A moment hierarchy for spins 2 on a closed ladder of 7 rungs with crossed diagonals

All 14 sites have spin s = 2. H = Σ J Sᵢ·Sⱼ over 35 bonds:
J = 4 on 1–2, 1–7, 2–3, 3–4, 4–5, 5–6, 6–7, 8–9, 8–14, 9–10, 10–11, 11–12, 12–13, 13–14
J = 1 on 1–8, 1–9, 1–14, 2–8, 2–9, 2–10, 3–9, 3–10, 3–11, 4–10, 4–11, 4–12, 5–11, 5–12, 5–13, 6–12, 6–13, 6–14, 7–8, 7–13, 7–14
It has 6.1×10⁹ states and 28 site symmetries. Enclose its ground-state energy E₀.

Bounds, including those in the coupled state's steps, are rounded outwards (lower ones down, upper ones up), and μ is rounded up. Gaps and percentages come from the printed bounds.

Luttinger–Tisza. The matrix J has det(x − J) = (x − 5)(x − 11)(x³ + 6x² − 9x − 41)²(x³ + 2x² − 57x − 71)². Its lowest eigenvalue is about −8.0097 (2-fold), so J + μ ⪰ 0 for μ = 8.01. Then H + ½Σ μSᵢ² is a sum of squares, and E₀ ≥ −½Σ μ s(s+1) = −½(14×8.01×6) ≥ −336.42. With s² instead, unentangled states have ⟨H⟩ ≥ −224.28.

Or split H into solvable pieces and their symmetry images, and add up the minima. S(A) sums the spins on the sites A:
  0.25 S(1,8)·S(2,7,9,14) ≥ −0.25×4×(8 + 1) = −9 [7 images]
  0.25 S(1,2,8,9)² ≥ 0 [7 images]
  1.5 S₁·S(2,7) ≥ −1.5×2×(4 + 1) = −15 [14 images]
Pairs in several pieces get their full J: 2×1.5 + 0.5 + 2×0.25 = 4 on 1–2; 2×0.5 = 1 on 1–8; 0.5 + 2×0.25 = 1 on 1–9 (and pairs equivalent by symmetry). Subtract the squares' s(s+1) terms, 7×6 = 42. So E₀ ≥ −7×9 − 14×15 − 42 = −315. Luttinger–Tisza's optimum would make 0.25 S(1,8)·S(2,7,9,14) ≈ −10.8, below its minimum.

From above, couple spins of sizes a and b to c (a ⊗ b → c), step by step. In a coupled state Sᵢ acts as gᵢS(A) (projection theorem), with g = 1 at first. Joining A to B adds the energy K times the product S(A)·S(B), where K = Σ J gᵢgⱼ over the bonds between them:
  Align S(2,9) to 4: g = 1/2, inner bonds 1×4 = 4.
  Align S(3,10) to 4: g = 1/2, inner bonds 1×4 = 4.
  Align S(4,11) to 4: g = 1/2, inner bonds 1×4 = 4.
  Align S(5,12) to 4: g = 1/2, inner bonds 1×4 = 4.
  Align S(8,13) to 4: g = 1/2.
  S(8,13) with S₁₄, 4 ⊗ 2 → 2: product (6 − 20 − 6)/2 = −10, K = 2×4×(1/2) = 4, energy −40; g scales by (20 − 10)/6 = 5/3 and −2/3.
  S₁ with S(8,13,14), 2 ⊗ 2 → 4: product (20 − 6 − 6)/2 = 4, K = 1×(5/6) + 1×(−2/3) = 1/6, energy 2/3; g scales by 1/2 and 1/2.
  S(5,12) with S₆, 4 ⊗ 2 → 2: product (6 − 20 − 6)/2 = −10, K = 4×(1/2) + 1×(1/2) = 2.5, energy −25; g scales by (20 − 10)/6 = 5/3 and −2/3.
  S(4,11) with S(5,6,12), 4 ⊗ 2 → 2: product (6 − 20 − 6)/2 = −10, K = 2×4×(1/2)×(5/6) + 2×1×(1/2)×(5/6) = 25/6, energy −125/3; g scales by (20 − 10)/6 = 5/3 and −2/3.
  S(3,10) with S(4,5,6,11,12), 4 ⊗ 2 → 2: product (6 − 20 − 6)/2 = −10, K = 2×4×(1/2)×(5/6) + 2×1×(1/2)×(5/6) = 25/6, energy −125/3; g scales by (20 − 10)/6 = 5/3 and −2/3.
  S(2,9) with S(3,4,5,6,10,11,12), 4 ⊗ 2 → 2: product (6 − 20 − 6)/2 = −10, K = 2×4×(1/2)×(5/6) + 2×1×(1/2)×(5/6) = 25/6, energy −125/3; g scales by (20 − 10)/6 = 5/3 and −2/3.
  S(2…6,9,10,11,12) with S₇, 2 ⊗ 2 → 4: product (20 − 6 − 6)/2 = 4, K = 4×(16/81) = 64/81, energy 256/81; g scales by 1/2 and 1/2.
  S(1,8,13,14) with S(2…7,9,10,11,12), 4 ⊗ 4 → 0: product (0 − 20 − 20)/2 = −20, K > 2.9107, energy < −58.21.
So E₀ ≤ 4×4 − 40 + 2/3 − 25 − 3×125/3 + 256/81 − 58.21 < −228.38, with S = 0.

Matrix-product states of spin 0 keeping 10, 30, 100 and 300 multiplets (18 s) certify E₀ ≤ −259.69, −265.61, −266.71 and −266.77. From below, minimize ⟨H⟩ over moments that obey ⟨O†O⟩ ≥ 0 for O in a growing span of operators, and two commutator conditions that any ground state meets. Quadratics are Sᵢ·Sⱼ, Sᵢ×Sⱼ and the symmetric traceless tensors SᵢᵃSⱼᵇ (also with i = j). Gaps are relative to the best trial energy, −266.77:
  the identity and the 14 spins, which is Luttinger–Tisza with the best μ (7 moments, <0.1 s): E₀ ≥ −336.41, gap 26%
  + quadratics on the 35 bonds (100 moments, <0.1 s): E₀ ≥ −273.45, gap 2.5%
  + quadratics on 63 pairs within distance 2 (182 moments, 0.1 s): E₀ ≥ −272.61, gap 2.2%
  + quadratics on all 91 pairs (194 moments, 0.2 s): E₀ ≥ −270.23, gap 1.3%
  + ⟨[H, Sᵢ·Sⱼ×Sₖ]⟩ = 0 (194 moments, 0.2 s): E₀ ≥ −270.17, gap 1.3%
  + ⟨[O†, [H, O]]⟩ ≥ 0 (194 moments, 0.8 s): E₀ ≥ −269.50, gap 1.0%
  + Sᵢ(Sⱼ·Sₖ) and Sᵢ·Sⱼ×Sₖ on connected sites (1772 moments, 8 s): E₀ ≥ −267.40, gap 0.24%
So −19.100 ≤ E₀/14 ≤ −19.055. Entanglement gains at least −224.28 + 266.77 = 42.49, and the enclosure's width, 0.63, is 1.5% of that.

The quadratics gain 66.18 in reaching −270.23. That bound falls to −275.74 (8% of the gain lost) without Sᵢ·Sⱼ, falls to −315.72 (69% of the gain lost) without Sᵢ×Sⱼ and barely changes without the tensors.

Uncertified mean ⟨Sᵢ·Sⱼ⟩ in the last relaxation (trial state in brackets):
  distance 1: −4.42 (−4.40) on 14 pairs like 1–2, 3.31 (3.34) on 7 pairs like 1–8, −3.09 (−3.13) on 14 pairs like 1–9
  distance 2: 2.40 (2.39) on 14 pairs like 1–3, 2.05 (2.06) on 14 pairs like 1–10
  distance 3: −0.85 (−0.84) on 14 pairs like 1–4, −0.74 (−0.75) on 14 pairs like 1–11
The pieces' gap of 18% arises as the trial state's unrounded correlations give 0.25 S(1,8)·S(2,7,9,14) ≈ −7.5 against −9, 0.25 S(1,2,8,9)² ≈ 1.8 against 0 and 1.5 S₁·S(2,7) ≈ −13.2 against −15.

With ⟨H⟩ at most the trial energy, quadratics and commutators certify that in any ground state ⟨Sᵢ·Sⱼ⟩, averaged over the 7 pairs like 1–8, is in [2.5, 3.65], out of [−6, 4]. Likewise S(S+1) ≤ 4.3, so the total spin is at most 1.